Three different atoms in a one-dimensional trap

Atoms A, B and C of masses 1, 4 and 4 move on a continuous line, each in a harmonic trap with ħ = ω = 1. Pairs repel by gδ(x − x′), with g(AB) = 1, g(AC) = 0.5 and g(BC) = 0.5. E is the third level of even parity of the internal motion, without the centre of mass's ½.

Bounds are rounded outwards (lower ones down, upper ones up). Gaps come from the printed numbers.

In mass-scaled coordinates this is a plane oscillator, where a pair of reduced mass μ makes a δ line of strength γ = g√μ: 1√(4/5) = 0.89443 for AB, 0.5√(4/5) = 0.44721 for AC and 0.5√2 = 0.70711 for BC. Each ordering fills a wedge of angle φ, with cos²φ = (4/5) × (4/5)/1² = 16/25 (36.87°) for BAC, cos²φ = (4/5) × 2/4² = 1/10 (71.57°) for ABC and cos²φ = (4/5) × 2/4² = 1/10 (71.57°) for ACB. Free levels are 1, 3, 3, 3, 5, 5, 5, 5, …, and hard cores on all three pairs give 3 + 180°/71.57° in ABC, so 3 ≤ E ≤ 5.516.

In the free states with (2, 0), (1, 1) and (0, 2) quanta along and across AB, √π V = 0.89443 × [[1, 0, 0], [0, 0, 0], [0, 0, 1/2]] + 0.44721 × [[0.4744, 0.3123, 0.3456], [0.3123, 0.6912, 0.0272], [0.3456, 0.0272, 0.3344]] + 0.70711 × [[83/200, 0.1485, 27/200], [0.1485, 27/100, −0.3606], [27/200, −0.3606, 163/200]] ≈ [[1.400, 0.245, 0.250], [0.245, 0.500, −0.243], [0.250, −0.243, 1.173]], with eigenvalues 0.329, 1.176 and 1.567, so first order estimates 3 + 1.176/√π = 3.663.

Weinstein weakens each line by letting it act on only n Hermite modes. With G their free resolvent, each negative eigenvalue of 1/γ + G(ε) is a level lifted above ε. Take ε = 3.16 and the mode exp(−x²/2), which leaves 2.66 for the motion across. On one line G = Γ(−1.08)/2Γ(−0.58) = −1.6748. Between lines √π G = Σⱼ C(2j, j) 4⁻ʲ cos²ʲφ/(2j + 1 − ε):
AB and AC: −1/2.16 − (8/25)/0.16 + (96/625)/1.84 + (256/3125)/3.84 + 0.0459/5.84 + …, so the whole series gives G = −1.3223
AB and BC: −1/2.16 − (1/20)/0.16 + (3/800)/1.84 + (1/3200)/3.84 + 2.73×10⁻⁵/5.84 + …, so G = −0.4363
AC and BC: −1/2.16 − (1/20)/0.16 + (3/800)/1.84 + (1/3200)/3.84 + 2.73×10⁻⁵/5.84 + …, so G = −0.4363.
On AB, AC and BC, 1/γ + G = [[1.1180 − 1.6748, −1.3223, −0.4363], [−1.3223, 2.2361 − 1.6748, −0.4363], [−0.4363, −0.4363, 1.4142 − 1.6748]], with eigenvalues −1.69, −0.013 and 1.45. Of four free levels under 3.16, two can stay, so E ≥ 3.16. At 3.21, [[−0.127, −1.046, −0.388], [−1.046, 0.991, −0.388], [−0.388, −0.388, 0.170]] lifts one of four, too few.

Rayleigh–Ritz with polynomials in each wedge's polar coordinates gives upper bounds. Gaps are relative to the shift from 3, about 0.558.
n | trial functions | lower | upper | gap | time
1 | 7 | 3.16 | 4.55 | 249% | 0.13 s
2 | 19 | 3.555 | 3.574 | 3.4% | 0.15 s
4 | 61 | 3.55782 | 3.55810 | 0.050% | 0.18 s
8 | 127 | 3.558024 | 3.558094 | 0.013% | 0.27 s
16 | 271 | 3.558072 | 3.558094 | 0.0039% | 0.57 s
32 | 433 | 3.5580868 | 3.5580938 | 0.0013% | 1.6 s
So 3.5580868 ≤ E ≤ 3.5580938. Eight modes give 3.357 without AB (whose trial ⟨V⟩ is 0.188), 3.466 without AC (whose trial ⟨V⟩ is 0.098) and 3.310 without BC (whose trial ⟨V⟩ is 0.180).

The same methods enclose the other low levels of this symmetry.
level | free | bounds (lower at n = 8) | all cores hard
lowest | 1 | [1.84076, 1.84130] | 1 + 180°/71.57° ≈ 3.515 in ABC
second | 3 | [3.141652, 3.141654] | 1 + 180°/71.57° ≈ 3.515 in ACB
fourth | 3 | [3.70812, 3.70908] | 3 + 180°/71.57° ≈ 5.515 in ACB
fifth | 5 | [5.122522, 5.122526] | 1 + 180°/36.87° ≈ 5.882 in BAC
sixth | 5 | [5.212406, 5.212418] | 1 + 360°/71.57° ≈ 6.030 in ABC

Scaling all couplings:
g(AB), g(AC), g(BC) | lower at n = 16 | upper
0.1, 0.05, 0.05 | 3.0651816 | 3.0651817
0.5, 0.25, 0.25 | 3.3037449 | 3.3037492
2, 1, 1 | 3.954480 | 3.954556
10, 5, 5 | 5.08123 | 5.08181